Handy–Bessis bounds for the asymmetric double well x⁸ + 0.5x⁷ − 2x⁵ − 6x²

A particle on the whole line has H = ½p² + V, with V = x⁸ + 0.5x⁷ − 2x⁵ − 6x² and ħ = m = 1. V has a local minimum of −7.59 at x ≈ 1.17; a local minimum of −3.55 at x ≈ −0.955; a local maximum of 0 at x = 0. Bound the lowest level, E₀.

Bounds, including derived ones, are rounded outwards (lower ones down, upper ones up). Widths come from the printed numbers.

The lowest state has no node, so μₜ = ∫xᵗψ dx are the moments of a positive measure. For a test function h, (H − E)h = R with
  R = −0.5h″ + (x⁸ + 0.5x⁷ − 2x⁵ − 6x² − E)h.
At E = E₀, ∫Rψ dx = 0. Taking h = xᵗ gives
  μₜ₊₈ + 0.5μₜ₊₇ − 2μₜ₊₅ − 6μₜ₊₂ − Eμₜ − 0.5t(t − 1)μₜ₋₂ = 0
With μ₀ = 1, in terms of E, μ₁, μ₂, μ₃, μ₄, μ₅, μ₆ and μ₇,
  μ₈ = E + 6μ₂ + 2μ₅ − 0.5μ₇
  μ₉ = −0.5E + Eμ₁ − 3μ₂ + 6μ₃ − μ₅ + 2μ₆ + 0.25μ₇
  μ₁₀ = 1 + 0.25E − 0.5Eμ₁ + 1.5μ₂ + Eμ₂ − 3μ₃ + 6μ₄ + 0.5μ₅ − μ₆ + 1.875μ₇
  μ₁₁ = (−8 + 30E + 48μ₁ + 4Eμ₁ + 180μ₂ − 8Eμ₂ + 24μ₃ + 16Eμ₃ − 48μ₄ + 156μ₅ + 8μ₆ − 31μ₇)/16

Their Hankel matrix must be positive. For instance,
  μ₆μ₈ − μ₇² = Eμ₆ + 6μ₂μ₆ + 2μ₅μ₆ − 0.5μ₆μ₇ − μ₇² ≥ 0
Where that fails, some h has R > 0, which the integral above forbids at E₀. At E = −6,
  h = x⁴ − 4x³ + 5x² − 2.4x + 1
  h″ = 12x² − 24x + 10
  R = x¹² − 3.5x¹¹ + 3x¹⁰ − 1.9x⁹ + 7.8x⁸ − 9.5x⁷ − 1.2x⁶ + 22x⁵ − 24x⁴ − 9.6x³ + 18x² − 2.4x + 1
R is positive, with minimum 0.021 at x ≈ 1.19. As h > 0 too, the local energy E + R/h exceeds E, and E₀ > −6 (Barta).
At E = 0,
  h = x⁸ − 10x⁶ + 30x⁴ + 5x³ − 10x² − 14x − 37
  h″ = 56x⁶ − 300x⁴ + 360x² + 30x − 20
  R = x¹⁶ + 0.5x¹⁵ − 10x¹⁴ − 7x¹³ + 30x¹² + 40x¹¹ − 13.5x¹⁰ − 79x⁹ + 6x⁸ + 1.5x⁷ − 180x⁶ + 44x⁵ + 210x⁴ + 84x³ + 42x² − 15x + 10
R is positive, with minimum 3.7 at x ≈ −1.21. Here h changes sign at x ≈ −1.32 and 1.50. Kept only where h < 0, so that hR < 0, the test function is a trial state of energy below E, so E₀ < 0.
The table has the best bounds found as more moments are used, each with an exactly checked h. Diagonalization guides the search for E. The interval's width is relative to the first excitation energy, E₁ − E₀ ≈ 2.41.

moments up to | matrix size | E₀ | width | seconds
x⁸ | 5 | ≥ −7.7 | — | 0.02
x¹⁰ | 6 | ≥ −7.7 | — | 0.03
x¹² | 7 | ≥ −5.7 | — | 0.04
x¹⁴ | 8 | [−4.5, 0.7] | 2.2 | 0.05
x¹⁶ | 9 | [−4.2, −0.8] | 1.4 | 0.05
x²⁰ | 11 | [−3.47, −2.61] | 0.36 | 0.08
x²⁴ | 13 | [−3.22, −3.01] | 0.087 | 0.1
x²⁸ | 15 | [−3.114, −3.070] | 0.018 | 0.2
x³² | 17 | [−3.107, −3.0976] | 0.0039 | 0.2
x⁴⁰ | 21 | [−3.10017, −3.09984] | 1.4×10⁻⁴ | 0.4

Any positive factor may multiply both the measure and the test function, which changes the recursion. With moments up to x²⁴, and factors scaled to the diagonalized state's size:

factor | E₀ | width
exp(−0.1x²) | [−3.20, −3.00] | 0.083
exp(−0.3x²) | [−3.17, −2.99] | 0.075
exp(−0.7x²) | [−3.142, −2.98] | 0.067
exp(−0.04x⁴) | [−3.18, −3.02] | 0.066
exp(−0.1x⁴) | [−3.132, −3.04] | 0.038
exp(−0.3x⁴) | [−3.110, −3.090] | 0.0083

With the factor exp(−0.3x⁴),
  R = −0.5h″ + 1.2x³h′ + (x⁸ + 0.5x⁷ − 0.72x⁶ − 2x⁵ − 4.2x² − E)h
  μₜ₊₈ + 0.5μₜ₊₇ − 0.72μₜ₊₆ − 2μₜ₊₅ + 0.6(2t − 7)μₜ₊₂ − Eμₜ − 0.5t(t − 1)μₜ₋₂ = 0
At E = −3.6,
  h = x⁸ − x⁷ − 5x⁶ + 3x⁵ + 6x⁴ − 2x³ + 5x² + 2.4
  h′ = 8x⁷ − 7x⁶ − 30x⁵ + 15x⁴ + 24x³ − 6x² + 10x
  h″ = 56x⁶ − 42x⁵ − 150x⁴ + 60x³ + 72x² − 12x + 10
  R = x¹⁶ − 0.5x¹⁵ − 6.22x¹⁴ − 0.78x¹³ + 13.1x¹² + 8.84x¹¹ − 0.92x¹⁰ − 12.26x⁹ − 8.6x⁸ − 7x⁷ − 44.128x⁶ + 28.2x⁵ + 87.6x⁴ − 37.2x³ − 28.08x² + 6x + 3.64
R is positive, with minimum 0.17 at x ≈ 0.596. Also h > 0, so E₀ > −3.6.
At E = −2.4,
  h = x⁶ + 2x⁵ − 2x⁴ − 5x³ + x² − 6x + 0.5
  h′ = 6x⁵ + 10x⁴ − 8x³ − 15x² + 2x − 6
  h″ = 30x⁴ + 40x³ − 24x² − 30x + 2
  R = x¹⁴ + 2.5x¹³ − 1.72x¹² − 9.44x¹¹ − 4.06x¹⁰ + 2.1x⁹ + 9.78x⁸ + 6.17x⁷ + 12.84x⁶ + 6.8x⁵ − 21.6x⁴ − 14x³ + 12.3x² + 0.6x + 0.2
R is positive, with minimum 0.082 at x ≈ 0.755. Here h changes sign at x ≈ 0.0840 and 1.64, so E₀ < −2.4.

moments up to | E₀ with this factor | width | seconds
x⁸ | ≥ −7.2 | — | 0.02
x¹⁰ | [−4.7, 0.4] | 2.1 | 0.04
x¹² | [−4.7, −0.9] | 1.6 | 0.05
x¹⁴ | [−4.3, −2.61] | 0.70 | 0.05
x¹⁶ | [−3.44, −2.62] | 0.34 | 0.06
x²⁰ | [−3.17, −3.03] | 0.058 | 0.09
x²⁴ | [−3.110, −3.090] | 0.0083 | 0.1
x²⁸ | [−3.1012, −3.0985] | 0.0011 | 0.2
x³² | [−3.10013, −3.09979] | 1.4×10⁻⁴ | 0.3
x⁴⁰ | [−3.0999522, −3.0999469] | 2.2×10⁻⁶ | 0.5

Let E* be the lowest level for V = x⁸ + 0.5x⁷ − x⁵ − 6x². With test functions exp(−0.3x⁴) h,
  R = −0.5h″ + 1.2x³h′ + (x⁸ + 0.5x⁷ − 0.72x⁶ − x⁵ − 4.2x² − E)h
  μₜ₊₈ + 0.5μₜ₊₇ − 0.72μₜ₊₆ − μₜ₊₅ + 0.6(2t − 7)μₜ₊₂ − Eμₜ − 0.5t(t − 1)μₜ₋₂ = 0
  μ₈ = E + 4.2μ₂ + μ₅ + 0.72μ₆ − 0.5μ₇
  μ₉ = −0.5E + Eμ₁ − 2.1μ₂ + 3μ₃ − 0.5μ₅ + 0.64μ₆ + 0.97μ₇
  μ₁₀ = (5000 + 4850E − 2500Eμ₁ + 20370μ₂ + 5000Eμ₂ − 7500μ₃ + 9000μ₄ + 4850μ₅ + 992μ₆ + 775μ₇)/5000
At E = −4,
  h = x² + 1
  h′ = 2x
  h″ = 2
  R = x¹⁰ + 0.5x⁹ + 0.28x⁸ − 0.5x⁷ − 0.72x⁶ − x⁵ − 1.8x⁴ − 0.2x² + 3
R is positive, with minimum 0.46 at x ≈ 1.05. Also h > 0, so E* > −4.
At E = −1,
  h = x⁴ − 2x² − 1.4
  h′ = 4x³ − 4x
  h″ = 12x² − 4
  R = x¹² + 0.5x¹¹ − 2.72x¹⁰ − 2x⁹ + 0.04x⁸ + 1.3x⁷ + 1.608x⁶ + 1.4x⁵ + 4.6x⁴ − 2.12x² + 0.6
R is positive, with minimum 0.33 at x ≈ −0.510. Here h changes sign at x ≈ ±1.60, so E* < −1.
Moments up to x⁴⁰ put E* in [−1.9646649, −1.9646620], and E* − E₀ in [1.1352820, 1.1352902].